24 + 6 unequal charges on the sphere S² with the long-range repulsion −r

30 classical particles lie on the unit sphere in ℝ³: 24 of kind A with charge q = 1 and 6 of kind B with charge q = 10. A pair at chord distance r has the energy qq′ times −r. Enclose the lowest total energy E₀.

Bounds are rounded outwards (lower ones down, upper ones up). Unless stated otherwise, gaps come from the printed bounds.

With t = x·y = 1 − r²/2, two unit charges have f(t) = −(2 − 2t)^(1/2). The zonal polynomials of S² are P₁ = t, P₂ = (3t² − 1)/2, P₃ = (5t³ − 3t)/2, P₄ = (35t⁴ − 30t² + 3)/8, … By the addition theorem, Σ_ij z_i z_j P_k(t_ij) ≥ 0 for any weights z.

First take z = q. Then any h = Σ c_k P_k ≤ f with c₁, c₂, … ≥ 0 gives E₀ ≥ [7056c₀ − 624h(1)]/2, as Σq = 84 and Σq² = 624. That is the Delsarte–Yudin problem for M = 147/13 ≈ 11.308 equal particles. If their low multipoles vanished, a particle's partners would have Σ t^j = M⟨t^j⟩ − 1, with the uniform average ⟨t^j⟩, that is −1, 2.7692, −1, 1.2615, −1, … The best h of degree m touches f at the nodes t of their Gauss or Radau rule, with weights w, and proves 312 Σ w f. The table uses the unrounded t and w.
m | t (w) | f(t) | lower bound
1 | −0.097 (10.31) | −1.481 | −4764
2 | −1 (2.49), 0.190 (7.82) | −2.000, −1.273 | −4657.4
3 | −0.648 (4.75), 0.374 (5.56) | −1.815, −1.119 | −4631.1
4 | −1 (0.88), −0.474 (4.58), 0.422 (4.85) | −2.000, −1.717, −1.075 | −4627.8

A single h touches f at the same t for all pairs, whatever their charges. Instead give pairs of the kinds a and b their own h_ab = c_ab + Σ G_k[a, b] P_k ≤ f. If the matrices G_k are positive semidefinite, each multipole term T_k = ½ Σ_ij q_i q_j G_k[a_i, a_j] P_k(t_ij) is nonnegative, and E is a constant plus Σ_pairs qq′(f − h_ab) + Σ T_k. A certificate of degree 4, checked in interval arithmetic, is
h_AA = −1.34335 + 0.7903 P₁ + 0.1748 P₂ + 0.0753 P₃ + 0.0341 P₄
h_AB = −1.34475 + 0.7701 P₁ + 0.1487 P₂ + 0.0436 P₃ + 0.0096 P₄
h_BB = −1.35246 + 0.7505 P₁ + 0.1266 P₂ + 0.0268 P₃ + 0.0028 P₄
The G_k pass an exact positivity test, with determinants 6.6×10⁻⁵, 1.8×10⁻⁵, 0.00012, 3.3×10⁻⁶. The constant is qq′c_ab for each pair, less ½q² Σ_k G_k[a, a] for each particle:
E₀ ≥ 276 × (−1.34335) + 1440 × (−1.34475) + 1500 × (−1.35246) − 12 × 1.0745 − 300 × 0.9067 = −4620.7986.

Semidefinite programs give the best certificates. The middle columns are the dual optimum's nearest shell with at least 0.05 partners, as t (partners), and are uncertified.
degree | A around A | A around B | B around B | lower bound | seconds
1 | 0.07 (23) | −0.046 (24) | −0.177 (5) | −4761 | 0.04
2 | 0.427 (19.58) | 0.257 (17.13) | 0.06 (4.01) | −4653.4 | 0.07
4 | 0.785 (12.26) | 0.461 (10.11) | 0.199 (3.22) | −4620.66 | 0.1
6 | 0.852 (9.42) | 0.51 (7.93) | 0.204 (3.32) | −4618.00 | 0.2
9 | 0.908 (6.4) | 0.526 (5.89) | 0.226 (3.33) | −4616.727 | 0.3
15 | 0.931 (4.23) | 0.55 (4.86) | 0.229 (3.36) | −4616.489 | 0.6
24 | 0.93 (4.22) | 0.553 (4.75) | 0.229 (3.36) | −4616.486 | 0.9

The best of 800 numerical descents (point group C2) has its nearest pairs in these ranges (up to four in a row).
pairs | t (partners) | energy of all such pairs
A around A | 0.96 to −0.13 (17.08), −0.21 to −0.41 (2.42), −0.51 to −0.64 (1.67), −0.76 to −0.87 (1) | −302.944
A around B | 0.63 to 0.52 (4.67), 0.45 to 0.18 (4.67), 0.11 to −0.01 (1.67), −0.1 to −0.12 (1.33) | −2092.818
B around B | 0.23 to 0.22 (3), −0.45 (0.67), −0.68 (0.33), −0.83 to −0.84 (1) | −2220.340
So −4616.486 ≤ E₀ ≤ −4616.102. Relative to the correlation energy (the 328.1 saved over random positions), the gap is 3.6% with a single h of degree 4, and with matrices 44% at degree 1, 11% at 2, 1.4% at 4, 0.58% at 6, 0.19% at 9, 0.12% at 15 and 0.12% at 24.

From unrounded values, the last gap comes from f − h on AA pairs (33%), f − h on BB pairs (21%), f − h on AB pairs (11%), T₈ (7%) and other terms, each no larger (28% in all). In the degree-24 certificate, the top eigenvectors of G₁, G₂, …, times the charges, weight a B 9.68, 8.19, 5.58, 2.2, −0.4, −1.88, −1.68 times as much as an A, against the charge ratio 10.